Quantum Max Cut on a polyhedron of 14 triangles and 3 quadrilaterals, with weights

On 12 qubits, hᵢⱼ = (1 − SWAPᵢⱼ)/2 projects on a singlet. Bound the top eigenvalue λ of Σ w hᵢⱼ over the 27 edges:
w = 3 on 1–4, 1–9, 2–6, 2–9, 3–4, 3–6
w = 2 on 1–2, 1–3, 2–3, 7–10, 7–11, 10–11
w = 1 on 4–5, 4–11, 4–12, 5–6, 5–7, 5–11, 6–7, 6–8, 7–8, 8–9, 8–10, 9–10, 9–12, 10–12, 11–12

Bounds are rounded outwards (lower ones down, upper ones up). Percentages come from the printed bounds, and the share of λ that the matching achieves is rounded down.

Any state's score bounds λ from below. A maximum cut, {1,2,3,5,8,11,12} | {4,6,7,9,10}, misses 1–2, 1–3, 2–3, 5–11, 6–7, 7–10, 9–10, 11–12, and scores 33/2 as a product state. Singlets on the matching 1–9, 2–6, 3–4, 5–7, 10–11 leave 1/4 on the other edges, and score 12 + 33/4 = 20.25.

From above, a star of d edges has Σh ≤ (d+1)/2, so the positive parts of 2⟨h⟩ − 1 form a fractional matching. Its dual, yᵢ + yⱼ ≥ w with y = 2 on {1,2,3} and 1 on {4,6,7,9,10,11} (0 elsewhere), gives λ ≤ (45 + 12)/2 = 28.5.

Squares of Hermitian operators are nonnegative, and expand by h² = h and {hᵢⱼ, hᵢₖ} = (hᵢⱼ + hᵢₖ − hⱼₖ)/2. Images are under the 6 symmetries generated by (1 3)(5 12)(6 9)(7 10) and (1 2)(4 6)(7 11)(8 12).
  (10 − 4(h₁,₄ + h₃,₄) − 3(h₄,₅ + h₄,₁₁ + h₄,₁₂))² = 100 − 38(h₁,₄ + h₃,₄) − 30(h₄,₅ + h₄,₁₁ + h₄,₁₂) − 8h₁,₃ − 6(h₁,₅ + h₁,₁₁ + h₁,₁₂ + h₃,₅ + h₃,₁₁ + h₃,₁₂) − 4.5(h₅,₁₁ + h₅,₁₂ + h₁₁,₁₂), weight 3, 3 images
  (3 − 2(h₁,₂ + h₁,₉ + h₂,₉))² = 9 − 6(h₁,₂ + h₁,₉ + h₂,₉), weight 26, 3 images
  (3 − 2(h₅,₇ + h₅,₁₁ + h₇,₁₁))² = 9 − 6(h₅,₇ + h₅,₁₁ + h₇,₁₁), weight 13, 3 images
  (3 − 2(h₇,₁₀ + h₇,₁₁ + h₁₀,₁₁))² = 9 − 6(h₇,₁₀ + h₇,₁₁ + h₁₀,₁₁), weight 17
The weighted sum is ≥ 0, with constant 3×3×100 + 3×26×9 + 3×13×9 + 17×9 = 2106. Dropping non-edges, each coefficient of −h should reach 90w:
  1–2, 1–3, 2–3: 3×8 + 26×6 = 180
  1–4, 1–9, 2–6, 2–9, 3–4, 3–6: 3×38 + 26×6 = 270
  4–5, 4–12, 5–6, 6–8, 8–9, 9–12: 3×30 = 90
  4–11, 6–7, 9–10: 3×30 = 90
  5–7, 5–11, 7–8, 8–10, 10–12, 11–12: 3×4.5 + 13×6 = 91.5
  7–10, 7–11, 10–11: 13×6 + 17×6 = 180
So λ ≤ 2106/90 = 23.4.

Diagonalization certifies 21.7921 ≤ λ ≤ 21.7922. Measured from the lower end, the stars are 31% off and these squares 7.4%. At level k of a hierarchy, a semidefinite program finds the best sum of squares of degree-k polynomials in Paulis or swaps:
  Pauli level 1 (16 moments): λ ≤ 28.4499, 31% off
  swap level 1 (286 moments, 0.1 s): λ ≤ 22.5102, 3.3% off
  Pauli level 2 (286 moments, 0.3 s): λ ≤ 22.1167, 1.5% off

Uncertified ⟨h⟩ at swap level 1 (in brackets, one of several top eigenstates, symmetrized), for one edge of each symmetry class: 0.18 (0.08) on 1–2, 0.66 (0.68) on 1–4, 0.47 (0.44) on 4–5, 0.30 (0.25) on 4–11, 0.48 (0.44) on 5–7, 0.50 (0.50) on 7–10.

Total spin 6 scores 0. For each lower total spin S, the top eigenvalue, and its bound from swap level 1 with ⟨hS²⟩ = S(S+1)⟨h⟩ imposed:
  S = 5, irrep [11,1], dimension 12 − 1 = 11: x/2 ≈ 6.979, where x³ − 22x² + 126x − 192 = 0; bound 7.473
  S = 4, irrep [10,2], dimension 66 − 12 = 54: 13.373; bound 13.669
  S = 3, irrep [9,3], dimension 220 − 66 = 154: 17.572; bound 18.211
  S = 2, irrep [8,4], dimension 495 − 220 = 275: 20.655; bound 21.238
  S = 1, irrep [7,5], dimension 792 − 495 = 297: 21.792; bound 22.421
  S = 0, irrep [6,6], dimension 924 − 792 = 132: 21.581; bound 22.088
Only S = 0 and 1 have bounds reaching λ.

By the printed squares alone, the matching achieves 20.25/23.4 ≥ 86.5% of λ.